A donor with three different masses

The masses along x, y and z are 1, 1.25 and 4. In effective atomic units H = ½p_x² + 0.4p_y² + 0.125p_z² − 1/r. Enclose E, the lowest level with odd parity under x → −x, odd parity under y → −y and even parity under z → −z, in the 3D continuum.

Bounds are rounded outwards (lower ones down, upper ones up). Gaps and percentages come from the printed numbers.

Lowering every inverse mass to 0.25 leaves a Coulomb level with n = 3, so E ≥ −1/(2·0.25·3²) ≥ −0.22223. The kinetic energy contains 0.125(p_x² + p_y² + p_z²), 0.275(p_x² + p_y²) and 0.1p_x². Each can take part of the charge, as a Coulomb problem in 3, 2 and 1 dimensions with n ≥ 3, 5/2 and 1. Shares in the ratio 2.25 : 3.4375 : 0.2 give E ≥ −1/11.775 ≥ −0.08493. From above, the trial function r² e^(−λr) with nℓ, abs(m) = 3d, 2 has ⟨H⟩ = (113/280)λ² − (1/3)λ, and λ = 0.41 gives E ≤ −0.06882.

To prove E ≥ ε, show that H − ε has no negative eigenvalue. For a share t of the kinetic energy, write H − ε = [t(p² + λ²)/2 − 1/r] + W. The bracket is diagonal in the Sturmians, which are Coulomb functions with the common exponent λ and ⟨1/r⟩ = 1. Its entries are tλn − 1, with n = radial nodes + ℓ + 1, so only the first few are negative. W is a sum of squares ‖Xψ‖². Projecting each Xψ on a few Sturmians can only lower it, and leaves a finite matrix (Bazley–Fox).

Take t = 0.25, λ = 0.82 and ε = −0.08406, so that W = 0.375p_x² + 0.275p_y² + 0.00001. Drop the last term, which is positive. Let c₁ to c₅ be ψ's coefficients on (nℓ, abs(m)) = (3d, 2), (4d, 2), (5d, 2), (5g, 4), (5g, 2). The bracket is nonnegative on all others, and on these it gives
  −0.385c₁² − 0.18c₂² + 0.025c₃² + 0.025c₄² + 0.025c₅².
Projected on n ≤ 4, the term in p_x² adds
  0.3690(c₁ + (√6/12)c₂ − (√21/42)c₃ − (5/8)c₄ + (5√7/56)c₅)²
  + 0.2306(c₂ + (√14/7)c₃ + (√6/12)c₄ − (√42/84)c₅)²
  + 0.1538(c₃)²
  + 0.1538(c₄)²
  + 0.1538(c₅)².
The term in p_y² adds
  0.2706(c₁ + (√6/12)c₂ − (√21/42)c₃ + (5/8)c₄ + (5√7/56)c₅)²
  + 0.1691(c₂ + (√14/7)c₃ − (√6/12)c₄ − (√42/84)c₅)²
  + 0.1128(c₃)²
  + 0.1128(c₄)²
  + 0.1128(c₅)².
The sum has the diagonal 0.255, 0.246, 0.413, 0.558, 0.330. Eliminating c₅ down to c₁ gives the pivots 0.330, 0.557, 0.410, 0.149, 0.0089. With no negative pivots, E ≥ −0.08406.

Now every square is projected on n ≤ N + 1 and ℓ ≤ max ℓ + 1. The upper bound is Rayleigh–Ritz's on n ≤ N, with its own λ, and both are checked in interval arithmetic.
N | max ℓ | functions | λ | t | lower | upper | gap/binding | seconds, given λ
3 | 2 | 1 | 0.8 | 0.24 | −0.085 | −0.0687 | 0.23 | 0.08
4 | 3 | 2 | 0.6 | 0.24 | −0.0758 | −0.0688 | 0.098 | 0.07
5 | 4 | 5 | 0.7 | 0.25 | −0.07242 | −0.07141 | 0.014 | 0.07
7 | 6 | 14 | 0.7 | 0.25 | −0.071806 | −0.071737 | 9.6e-4 | 0.05
9 | 8 | 30 | 0.7 | 0.24 | −0.0717773 | −0.0717689 | 1.2e-4 | 0.07
12 | 11 | 70 | 0.8 | 0.22 | −0.07177359 | −0.07177290 | 9.6e-6 | 0.09
16 | 12 | 154 | 0.8 | 0.22 | −0.071773312 | −0.071773268 | 6.1e-7 | 0.2
The binding energy obeys 0.071773268 ≤ −E ≤ 0.071773312, and relative gaps use its lower end. The earlier lower bounds fall short of the best upper one by 210% (heaviest mass), 18% (split charge) and 17% (the worked projection).

At N = 9 and ε = −0.0717773, W = 0.38p_x² + 0.28p_y² + 0.005p_z² + 0.0129773. Without the term in p_x², the bound is −0.129; without p_y², the bound is −0.114; without p_z², the bound is −0.07205.

Keeping only the lowest angular momenta, at N = 9 and the same λ, with t searched afresh:
max ℓ | its weight in ψ at N = 16 (uncertified) | lower | upper
2 | 0.9403 | −0.082 | −0.0688
4 | 0.0559 | −0.07209 | −0.07146
6 | 0.0036 | −0.071794 | −0.071743

The best Ritz function's moments (uncertified), with the first trial's in brackets, are ⟨1/r⟩ ≈ 0.144 (0.137), ⟨x²⟩ ≈ 38.1 (35.7), ⟨y²⟩ ≈ 33.0 (35.7), ⟨z²⟩ ≈ 5.30 (11.9), ⟨p_x²⟩ ≈ 0.0681 (0.0720), ⟨p_y²⟩ ≈ 0.0781 (0.0720) and ⟨p_z²⟩ ≈ 0.0519 (0.0240).

Other levels, bounded the same way:
sector | level | lower | upper | level − E ≥ | ≤
even in x, even in y, even in z | 1 | −0.812996 | −0.812908 | −0.741223 | −0.741134
even in x, even in y, odd in z | 1 | −0.279484 | −0.279479 | −0.207711 | −0.207705
even in x, odd in y, even in z | 1 | −0.180998 | −0.180996 | −0.109225 | −0.109222

The sector's lowest level of H + gp_z² is concave in g, and its slope is the mean ⟨p_z²⟩. So the chords between lower bounds at ±g and E ≤ −0.071773268 enclose that mean.
g | lower at g | lower at −g | mean ≥ | ≤
0.04 | −0.069900229 | −0.074138880 | 0.046 | 0.060
0.004 | −0.071568053 | −0.071983314 | 0.0513 | 0.0526
0.0004 | −0.071752577 | −0.071794095 | 0.05172 | 0.05207